Slicing a valley into transverse oscillators

(a) A particle in two dimensions has H = −∇² + V with V = x⁴/2 + 2x² + (x²/2 + 1)²y² (ħ²/2m = 1). E₀ is its lowest energy. Bound E₀ from below by solving for y at fixed x, and from above by a trial state.
(b) As in (a), with V = x⁴/2 + 2x² + (3x² + 1)²y².
(c) As in (a), with V = x⁴/2 + 2x² + (4x² + 1)²y².

Bounds are rounded outwards (lower ones down, upper ones up). Gaps and percentages come from the rounded numbers as printed.

(a) At fixed x the y oscillator has energy at least x²/2 + 1. So E₀ is at least the lowest level of a particle on the line, for which now V = x⁴/2 + 5x²/2 + 1. Its ground state is even, so work on x > 0. For real W(x), integrating ‖ψ′ + Wψ‖² by parts gives H = A†A + U, with A = d/dx + W and U = V + W′ − W² (W(0) = 0 leaves no boundary term). As A†A ≥ 0, E₀ ≥ inf U, and a number lies under U if the difference can be written with no negative term.

With W = ax, U = x⁴/2 + (5/2 − a²)x² + a + 1, and inf U is largest near a = 1.67. For W = 5x/3,
  W′ = 5/3 and W² = 25x²/9
  U = x⁴/2 − 5x²/18 + 8/3
  U − 21/8 = x⁴/2 − 5x²/18 + 1/24 = (1/2)(x² − 5/18)² + 1/324 ≥ 0
so E₀ ≥ 21/8 = 2.625.

With W = bx² + ax, U = (1/2 − b²)x⁴ − 2abx³ + (5/2 − a²)x² + 2bx + a + 1, and inf U is largest near a = 1.67 and b = 0.108. For W = x²/12 + 5x/3,
  W′ = x/6 + 5/3 and W² = x⁴/144 + 5x³/18 + 25x²/9
  U = 71x⁴/144 − 5x³/18 − 5x²/18 + x/6 + 8/3
  U − 8/3 = 71x⁴/144 − 5x³/18 − 5x²/18 + x/6 = x(x − 2/3)²(71x/144 + 3/8) + x³/216 + x²/324 ≥ 0
so E₀ ≥ 8/3 > 2.666.

Upper bound, in the plane. Under ψ², let x and y be independent Gaussians with variances α and β, and means 0. The Gaussian has ⟨H⟩ = 1/(4α) + 1/(4β) + 3α²/2 + 2α + β(3α²/4 + α + 1), and α = 9/32 and β = 7/16 give E₀ ≤ 8/9 + 4/7 + 1395/2048 + 38437/65536 < 2.728.

So 2.666 ≤ E₀ ≤ 2.728, a gap of 2.3% of the zero-point energy. Numerically (uncertified) E₀ ≈ 2.7165. On the same scale the lower bounds 2.625 and 2.666 miss it by 3.4% and 1.9%, and the upper by 0.42%. The problem on the line has its level near 2.7080, so slicing causes 17% of the best lower bound's miss.

(b) At fixed x the y oscillator has energy at least 3x² + 1. So E₀ is at least the lowest level of a particle on the line, for which now V = x⁴/2 + 5x² + 1.

With W = ax, U = x⁴/2 + (5 − a²)x² + a + 1, and inf U is largest near a = 2.28. For W = 9x/4,
  W′ = 9/4 and W² = 81x²/16
  U = x⁴/2 − x²/16 + 13/4
  U − 1663/512 = x⁴/2 − x²/16 + 1/512 = (1/2)(x² − 1/16)² ≥ 0
so E₀ ≥ 1663/512 > 3.248.

With W = bx² + ax, U = (1/2 − b²)x⁴ − 2abx³ + (5 − a²)x² + 2bx + a + 1, and inf U is largest near a = 2.28 and b = 0.0704. For W = x²/20 + 23x/10,
  W′ = x/10 + 23/10 and W² = x⁴/400 + 23x³/100 + 529x²/100
  U = 199x⁴/400 − 23x³/100 − 29x²/100 + x/10 + 33/10
  U − 49/15 = (x − 2/3)²(199x²/400 + 13x/30 + 23/360) + (1/360)(x − 4/3)² ≥ 0
so E₀ ≥ 49/15 > 3.266.

Upper bound, in the plane. The Gaussian has ⟨H⟩ = 1/(4α) + 1/(4β) + 3α²/2 + 2α + β(27α² + 6α + 1), and α = 1/6 and β = 1/3 give E₀ ≤ 3/2 + 3/4 + 3/8 + 11/12 = 85/24 < 3.542.

So 3.266 ≤ E₀ ≤ 3.542, a gap of 8.1% of the zero-point energy. Numerically (uncertified) E₀ ≈ 3.4002. On the same scale the lower bounds 3.248 and 3.266 miss it by 4.5% and 3.9%, and the upper by 4.2%. The problem on the line has its level near 3.3060, so slicing causes 70% of the best lower bound's miss.

(c) At fixed x the y oscillator has energy at least 4x² + 1. So E₀ is at least the lowest level of a particle on the line, for which now V = x⁴/2 + 6x² + 1.

With W = ax, U = x⁴/2 + (6 − a²)x² + a + 1, and inf U is largest near a = 2.49. For W = 5x/2,
  W′ = 5/2 and W² = 25x²/4
  U = x⁴/2 − x²/4 + 7/2
  U − 111/32 = x⁴/2 − x²/4 + 1/32 = (1/2)(x² − 1/4)² ≥ 0
so E₀ ≥ 111/32 > 3.46.

Upper bound, in the plane. The Gaussian has ⟨H⟩ = 1/(4α) + 1/(4β) + 3α²/2 + 2α + β(48α² + 8α + 1), and α = 1/6 and β = 1/4 give E₀ ≤ 3/2 + 1 + 3/8 + 11/12 = 91/24 < 3.80.

So 3.46 ≤ E₀ ≤ 3.80, a gap of 9.4% of the zero-point energy. Numerically (uncertified) E₀ ≈ 3.635. On the same scale the lower bound misses it by 4.8%, and the upper by 4.5%. The problem on the line has its level near 3.509, so slicing causes 72% of the best lower bound's miss.